Weighted clusters for the spin-1/2 Heisenberg model on a bond-depleted simple cubic lattice, J = (0.3, 0.5, 0.6, 1)

Spins 1/2 sit on an infinite simple cubic lattice with 1/6 of its bonds removed. Its 3D cell has eight sites (A1 to A4, B1 to B4), and B1(1,0,0) is B1 shifted by (1,0,0) cells. Each cell's 20 bonds form four symmetry classes:
class 1, J₁ = 0.3: B1–B1(1,0,0), B2–B2(1,0,0), B3–B3(1,0,0), B4–B4(1,0,0) (making chains)
class 2, J₂ = 0.5: A1–A1(1,0,0), A2–A2(1,0,0), A3–A3(1,0,0), A4–A4(1,0,0) (making chains)
class 3, J₃ = 0.6: A1–A2, A1–A4(0,0,1), A2–A3(0,−1,0), A3–A4(0,1,1) (making squares)
class 4, J₄ = 1: A1–B1, A1–B2, A2–B3, A2–B4, A3–B1, A3–B2, A4–B3, A4–B4 (making squares)
H = Σ J Sᵢ·Sⱼ counts each bond once, with ħ = 1. Bound the ground-state energy per site, e.

Bounds are rounded outwards (lower ones down, upper ones up). Unless stated otherwise, gaps and percentages come from the printed numbers.

Let c₁, c₂, c₃, c₄ be the means of ⟨S·S⟩ over each class. Then e = 0.15 c₁ + 0.25 c₂ + 0.3 c₃ + c₄. Adding angular momenta shows c₂ + 2c₄ ≥ −5/4 on a three-arm star (A1, B1, B2, A1(1,0,0)), c₁ + 2c₄ ≥ −5/4 on a three-arm star (B1, A1, A3, B1(1,0,0)), 2c₃ + 2c₄ ≥ −3/2 on a four-arm star (A1, A2, B1, B2, A4(0,0,1)) and 2c₂ + 2c₄ ≥ −3/2 on a four-arm star (A1, B1, B2, A1(1,0,0), A1(−1,0,0)). Multiplying by 0.15, 0.15, 0.15 and 0.05 and summing gives e ≥ −0.6750.

Any state bounds e from above. These repeat a unit along the given cell vectors, perhaps with commuting or disjoint gates on top, so that interval arithmetic can evaluate them on the infinite lattice.
optimized unit | repeated by | e ≤
16 unentangled spins | (2,0,0) (0,1,0) (0,0,1) | −0.425 + 10⁻⁶
16 spins with 40 commuting gates exp(−iθSᶻSᶻ), one a bond, in local axes | (2,0,0) (0,1,0) (0,0,1) | −0.5367
one 16-site cluster | (2,0,0) (0,1,0) (0,0,1) | −0.5421
one 16-site cluster joined by two 4-site and four 2-site gates | (2,0,0) (0,1,0) (0,0,1) | −0.5529

For Anderson's cluster bound, spread one cell's total couplings, 1.2 for c₁, 2 for c₂, 2.4 for c₃ and 8 for c₄, over the matching terms in a cluster, to make an operator W. Averaged over its symmetry copies, ⟨W⟩ = 8e in the ground state, so e ≥ λ/8 for its lowest eigenvalue λ. The weights can be tuned, and other terms added with weights that cancel over equivalent places, since neither changes that average. These are five of 38 clusters tried with tuned weights, each the best trade-off of bound and simplicity in its size range, except IV, picked as a weaker contrast:
I, a class-4 bond with six of its eight neighbours: A1, B1, A2, B2, A1(1,0,0), A1(−1,0,0), B1(1,0,0), B1(−1,0,0)
II, a class-4 bond with its eight neighbours: A1, B1, A3, B2, A2, A4(0,0,1), A1(1,0,0), A1(−1,0,0), B1(1,0,0), B1(−1,0,0)
III, a class-4 square with nine of its twelve neighbours: A1, B1, A3, B2, A1(−1,0,0), B1(−1,0,0), B2(−1,0,0), A3(−1,0,0), A1(1,0,0), B1(1,0,0), B2(1,0,0), A2, A4(0,0,1)
IV, B1 with its four neighbours and eight further sites: B1, A1, A3, B1(1,0,0), B1(−1,0,0), A2, A2(0,1,0), A1(1,0,0), A1(−1,0,0), A3(1,0,0), A3(−1,0,0), B2(1,0,0), B2(−1,0,0)
V, a class-4 square with its twelve neighbours: A1, B1, A3, B2, A1(1,0,0), A1(−1,0,0), A3(1,0,0), A3(−1,0,0), B1(1,0,0), B1(−1,0,0), B2(1,0,0), B2(−1,0,0), A2, A2(0,1,0), A4(0,0,1), A4(0,1,1)

The table has certified lower bounds on e, with the number of free weights in brackets. The gap is from a row's best bound to the best trial state's energy, relative to that energy's magnitude, 0.5529.
cluster | sites | bonds by class | equal weights | tuned weights | added pair terms | added four-site terms | gap | seconds
I | 8 | 2+2+1+4 | −0.7391 | −0.6426 (2) | −0.6418 (4) | −0.6417 (7) | 16% | 0.3
II | 10 | 2+2+2+6 | −0.6820 | −0.6076 (5) | −0.6056 (12) | −0.6055 (81) | 9.5% | 2
III | 13 | 4+3+2+10 | −0.6434 | −0.5993 (7) | −0.5937 (24) | not run | 7.4% | 5
IV | 13 | 2+4+2+10 | −0.6955 | −0.6594 (2) | −0.6521 (7) | not run | 18% | 1
V | 16 | 4+4+4+12 | −0.6130 | −0.5870 (1) | −0.5852 (4) | not run | 5.8% | 14
On V, tuned weights close 43% of the gap from −0.6130 and added pair terms 3.0%. The 10 sites of II beat the 13 of IV by 0.0466.

Number the sites of V from 1 to 16. Each row's terms share its weight evenly.
for | terms | equal weight | mean in a ground state of that W | tuned weight
c₁ | 2–9, 2–10, 4–11, 4–12 | 1.2 | −0.236 | 1.2
c₂ | 1–5, 1–6, 3–7, 3–8 | 2 | −0.212 | 2
c₃ | 1–13, 1–15, 3–14, 3–16 | 2.4 | −0.352 | 2.4
c₄ | 1–2, 1–4, 2–3, 3–4 | 8/3 | −0.343 | 6.4
c₄ | 5–9, 5–11, 6–10, 6–12, 7–9, 7–11, 8–10, 8–12 | 16/3 | −0.457 | 1.6
Equal weights let c₄ be −0.457 on 5–9 but −0.343 on the equivalent 1–2. Tuning gives these two terms the weights 0.20 and 1.6, and both means become −0.414 in a mixture of the tuned W's lowest states. For total Sᶻ = 0, 1, 2, 3, 4, W's lowest levels are −4.6959, −4.6959, −4.6959, −4.4738, −4.1673, and no other sector goes below the least of them. With these rounded weights, interval Cholesky factorization proves W ≥ −4.6959, so e ≥ −0.5870.

That optimum still tells apart operators that the lattice makes equivalent. Added terms equalize the sets (a) and (b) in turn, each the best of up to four tried, using two of the three further free weights.
set | added terms | mean just before its turn | weight
(a) | S·S on 1–3 | 0.230 | −1.2
(a) | S·S on 5–7, 6–8 | 0.246 | 1.2
(b) | S·S on 1–9, 1–10, 1–11, 1–12, 3–9, 3–10, 3–11, 3–12 | 0.190 | 1.25
(b) | S·S on 2–5, 2–6, 2–7, 2–8, 4–5, 4–6, 4–7, 4–8 | 0.188 | −1.25
The five earlier weights are now 1.2, 2, 2.4, 6.3, 1.7. With this rounding, W ≥ −4.6813, so e ≥ −0.5852, a gain of 0.0018. With unrounded weights, the two steps bring 87% and 13% of the gain.

So −0.5852 ≤ e ≤ −0.5529, which is 0.1279 to 0.1602 below the unentangled state's −0.425. Quantum Monte Carlo on 1280 sites at temperature 1/40 gives an uncertified −0.5595 ± 0.0001, 80% of the way from the lower bound to the upper.
uncertified mean | optimum of cluster V | best trial state | difference × coefficient in e
c₁ | −0.2401 | −0.2179 | 0.0033
c₂ | −0.2245 | −0.2119 | 0.0032
c₃ | −0.2534 | −0.1909 | 0.0188
c₄ | −0.4170 | −0.4100 | 0.0070
The last column adds up to 0.0323, which is cluster V's gap.

Retuning cluster III, without added terms, at other values of J₂ gives these bounds, beside its uncertified means:
J₂ | e ≥ | c₁ | c₂ | c₃ | c₄
−0.1 | −0.5487 | −0.19 | −0.10 | −0.26 | −0.45
0.1 | −0.5610 | −0.22 | −0.15 | −0.27 | −0.44
0.3 | −0.5779 | −0.25 | −0.19 | −0.27 | −0.43
0.7 | −0.6245 | −0.29 | −0.27 | −0.27 | −0.41
0.9 | −0.6531 | −0.30 | −0.30 | −0.27 | −0.39
1.3 | −0.7181 | −0.33 | −0.35 | −0.25 | −0.37
Used as a trial state at another J₂, the original ground state has energy e + (0.5 c₂)(J₂ − 0.5), which can't be below that row's bound. Since e ≤ −0.5529, J₂ = 1.3 gives c₂ ≥ (−0.7181 + 0.5529)/0.4 ≥ −0.413 and J₂ = −0.1 gives c₂ ≤ (−0.5487 + 0.5529)/(−0.3) ≤ −0.014.